The order of the low levels of BeH₃⁵⁺ (centred triangle, R = 2.5 bohr)

Two electrons move in the continuum around fixed nuclei: H(1), H(2) and H(3) form an equilateral triangle, at a distance R from Be at its centre, where R = 2.5. In atomic units Ĥ = h₁ + h₂ + 1/r₁₂, with h = −∇²/2 − 4/r_Be − 1/r_H(1) − 1/r_H(2) − 1/r_H(3). Energies omit the nuclear repulsion, 3·4/2.5 + 3·1/4.33 ≈ 5.493. The point group is D3h, with Be at (0, 0, 0), H(1) at (2.50, 0, 0), H(2) at (−1.25, 2.17, 0) and H(3) at (−1.25, −2.17, 0). Levels are numbered 1¹A₁′, 2¹A₁′, … in each sector. How much of their order can be proved?

Bounds are rounded outwards (lower ones down, upper ones up). Gaps come from the printed numbers.

The states of h below −1.02 are counted by the eigenvalues above 1 of its Birman–Schwinger kernel. Expanding that in 2024 Sturmians, with a bound on the rest, shows that eigenvalue number 33 is at most 0.975, so there are only 32: 7×a₁′ + 7×e′ + 4×a₂″ + 3×e″ + a₂′. Gaussian orbitals |i⟩ approximate those, and 2×a₁′ + 2×e′ + a₂″ more allow for correlation. Bounds on their residuals prove h ≥ Σ eᵢ|i⟩⟨i| − 1.02(1 − P), where P projects on all 39. These are the main ones used below, with their radius about the centre of charge, their mean inverse distance from each kind of centre (which shows where they sit) and their e:

orbital | √⟨r²⟩ | ⟨1/r_Be⟩ | ⟨1/r_H(1)⟩ | e
1a₁′ | 0.433 | 4.00 | 0.40 | −9.205
1e′ | 1.43 | 0.97 | 0.43 | −3.251
2a₁′ | 1.65 | 0.98 | 0.42 | −3.225
1a₂″ | 1.31 | 1.03 | 0.38 | −3.134
2e′ | 2.5 | 0.55 | 0.55 | −2.321
3a₁′ | 2.5 | 0.57 | 0.54 | −2.209
1e″ | 2.3 | 0.51 | 0.36 | −1.928
3e′ | 2.6 | 0.53 | 0.37 | −1.923
4a₁′ | 2.7 | 0.53 | 0.32 | −1.801
2a₂″ | 2.8 | 0.54 | 0.32 | −1.794
5a₁′ | 3.0 | 0.40 | 0.37 | −1.547

Without repulsion a configuration has its bare energy, the sum of its e. A state with an electron outside P is only known to lie above −9.205 − 1.02 = −10.225, a ceiling on every bound from these orbitals. Bazley's projection restores part of the repulsion: by Cauchy–Schwarz, 1/r₁₂ is at least the operator that is (Q r₁₂ Q)⁻¹ on a set Q of configurations and 0 elsewhere, so that replacement lowers every level. Here Q holds all 1521 products, and the true Ĥ in the same space gives upper bounds (41 s). Each gap is relative to the level's distance below the one-electron ion at −9.200.

level | leading configuration (uncertified) | its bare energy | lower | upper | gap
1¹A₁′ | (1a₁′)² 98% | −9.205 − 9.205 = −18.410 | −16.279 | −16.041 | 3.5%
1³A₁′ | 1a₁′ 2a₁′ 96% | −9.205 − 3.225 = −12.430 | −11.747 | −11.731 | 0.63%
1³E′ | 1a₁′ 1e′ 92% | −9.205 − 3.251 = −12.456 | −11.677 | −11.656 | 0.86%
2¹A₁′ | 1a₁′ 2a₁′ 88% | −9.205 − 3.225 = −12.430 | −11.669 | −11.623 | 1.9%
1¹E′ | 1a₁′ 1e′ 86% | −9.205 − 3.251 = −12.456 | −11.635 | −11.601 | 1.4%
1³A₂″ | 1a₁′ 1a₂″ 95% | −9.205 − 3.134 = −12.339 | −11.499 | −11.471 | 1.2%
1¹A₂″ | 1a₁′ 1a₂″ 91% | −9.205 − 3.134 = −12.339 | −11.440 | −11.391 | 2.2%
2³E′ | 1a₁′ 2e′ 90% | −9.205 − 2.321 = −11.526 | −11.018 | −10.991 | 1.5%
2¹E′ | 1a₁′ 2e′ 84% | −9.205 − 2.321 = −11.526 | −10.996 | −10.959 | 2.1%
2³A₁′ | 1a₁′ 3a₁′ 94% | −9.205 − 2.209 = −11.414 | −10.935 | −10.910 | 1.5%
3¹A₁′ | 1a₁′ 3a₁′ 86% | −9.205 − 2.209 = −11.414 | −10.898 | −10.852 | 2.8%
1³E″ | 1a₁′ 1e″ 94% | −9.205 − 1.928 = −11.133 | −10.674 | −10.646 | 1.9%
1¹E″ | 1a₁′ 1e″ 94% | −9.205 − 1.928 = −11.133 | −10.673 | −10.645 | 1.9%
3³E′ | 1a₁′ 3e′ 90% | −9.205 − 1.923 = −11.128 | −10.658 | −10.633 | 1.7%
3¹E′ | 1a₁′ 3e′ 83% | −9.205 − 1.923 = −11.128 | −10.640 | −10.603 | 2.6%
3³A₁′ | 1a₁′ 4a₁′ 90% | −9.205 − 1.801 = −11.006 | −10.573 | −10.551 | 1.6%
4¹A₁′ | 1a₁′ 4a₁′ 85% | −9.205 − 1.801 = −11.006 | −10.555 | −10.519 | 2.7%
2³A₂″ | 1a₁′ 2a₂″ 87% | −9.205 − 1.794 = −10.999 | −10.542 | −10.516 | 2.0%
2¹A₂″ | 1a₁′ 2a₂″ 79% | −9.205 − 1.794 = −10.999 | −10.516 | −10.476 | 3.1%
4³A₁′ | 1a₁′ 5a₁′ 92% | −9.205 − 1.547 = −10.752 | −10.396 | −10.356 | 3.5%
5¹A₁′ | 1a₁′ 5a₁′ 91% | −9.205 − 1.547 = −10.752 | −10.395 | −10.355 | 3.5%

The same calculation puts every other level at −10.341 or above, so exactly 7·1 + 4·2 + 6·3 + 4·6 = 57 states lie lower, counting each level's spin and spatial degeneracy. The proved order is 1¹A₁′ < 1³A₁′ < {1³E′, 2¹A₁′, 1¹E′} < 1³A₂″ < 1¹A₂″ < {2³E′, 2¹E′} < 2³A₁′ < 3¹A₁′ < {1³E″, 1¹E″, 3³E′, 3¹E′} < {3³A₁′, 4¹A₁′, 2³A₂″, 2¹A₂″} < {4³A₁′, 5¹A₁′}, with chains of overlapping enclosures in braces. Within braces, 1³E′ lies below 1¹E′; 1³E″ and 1¹E″ lie below 3¹E′; 3³A₁′ lies below 2³A₂″ and 2¹A₂″; 4¹A₁′ lies below 2¹A₂″. Repulsion puts 1³A₁′ below 1¹E′, although 1a₁′ 2a₁′ starts 0.026 above 1a₁′ 1e′.

Separate Temple–Lehmann bounds with correlated Gaussians narrow 1¹A₁′ to [−16.05566409, −16.05566056], 1³A₁′ to [−11.734345, −11.734213] and 1³E′ to [−11.659179, −11.658532].

Where one configuration makes up at least half of both a triplet and a singlet of the same symmetry, the best of these enclosures test Hund's rule. The means are those of the pure configuration in each spin:

configuration | levels | ⟨r₁₂⟩ | ⟨1/r₁₂⟩ | singlet − triplet | lower level
1a₁′ 2a₁′ | 1³A₁′, 2¹A₁′ | 1.59, 1.57 | 0.740, 0.907 | [0.065213, 0.111345] | triplet
1a₁′ 1e′ | 1³E′, 1¹E′ | 1.39, 1.33 | 0.877, 1.00 | [0.023532, 0.058179] | triplet
1a₁′ 1a₂″ | 1³A₂″, 1¹A₂″ | 1.30, 1.23 | 0.926, 1.07 | [0.031, 0.108] | triplet
1a₁′ 2e′ | 2³E′, 2¹E′ | 2.35, 2.34 | 0.521, 0.554 | [−0.005, 0.059] | undecided
1a₁′ 3a₁′ | 2³A₁′, 3¹A₁′ | 2.42, 2.42 | 0.497, 0.546 | [0.012, 0.083] | triplet
1a₁′ 1e″ | 1³E″, 1¹E″ | 2.25, 2.25 | 0.511, 0.515 | [−0.027, 0.029] | undecided
1a₁′ 3e′ | 3³E′, 3¹E′ | 2.44, 2.43 | 0.511, 0.543 | [−0.007, 0.055] | undecided
1a₁′ 4a₁′ | 3³A₁′, 4¹A₁′ | 2.56, 2.55 | 0.481, 0.513 | [−0.004, 0.054] | undecided
1a₁′ 2a₂″ | 2³A₂″, 2¹A₂″ | 2.66, 2.64 | 0.495, 0.548 | [0.000, 0.066] | undecided
1a₁′ 5a₁′ | 4³A₁′, 5¹A₁′ | 2.90, 2.90 | 0.393, 0.400 | [−0.039, 0.041] | undecided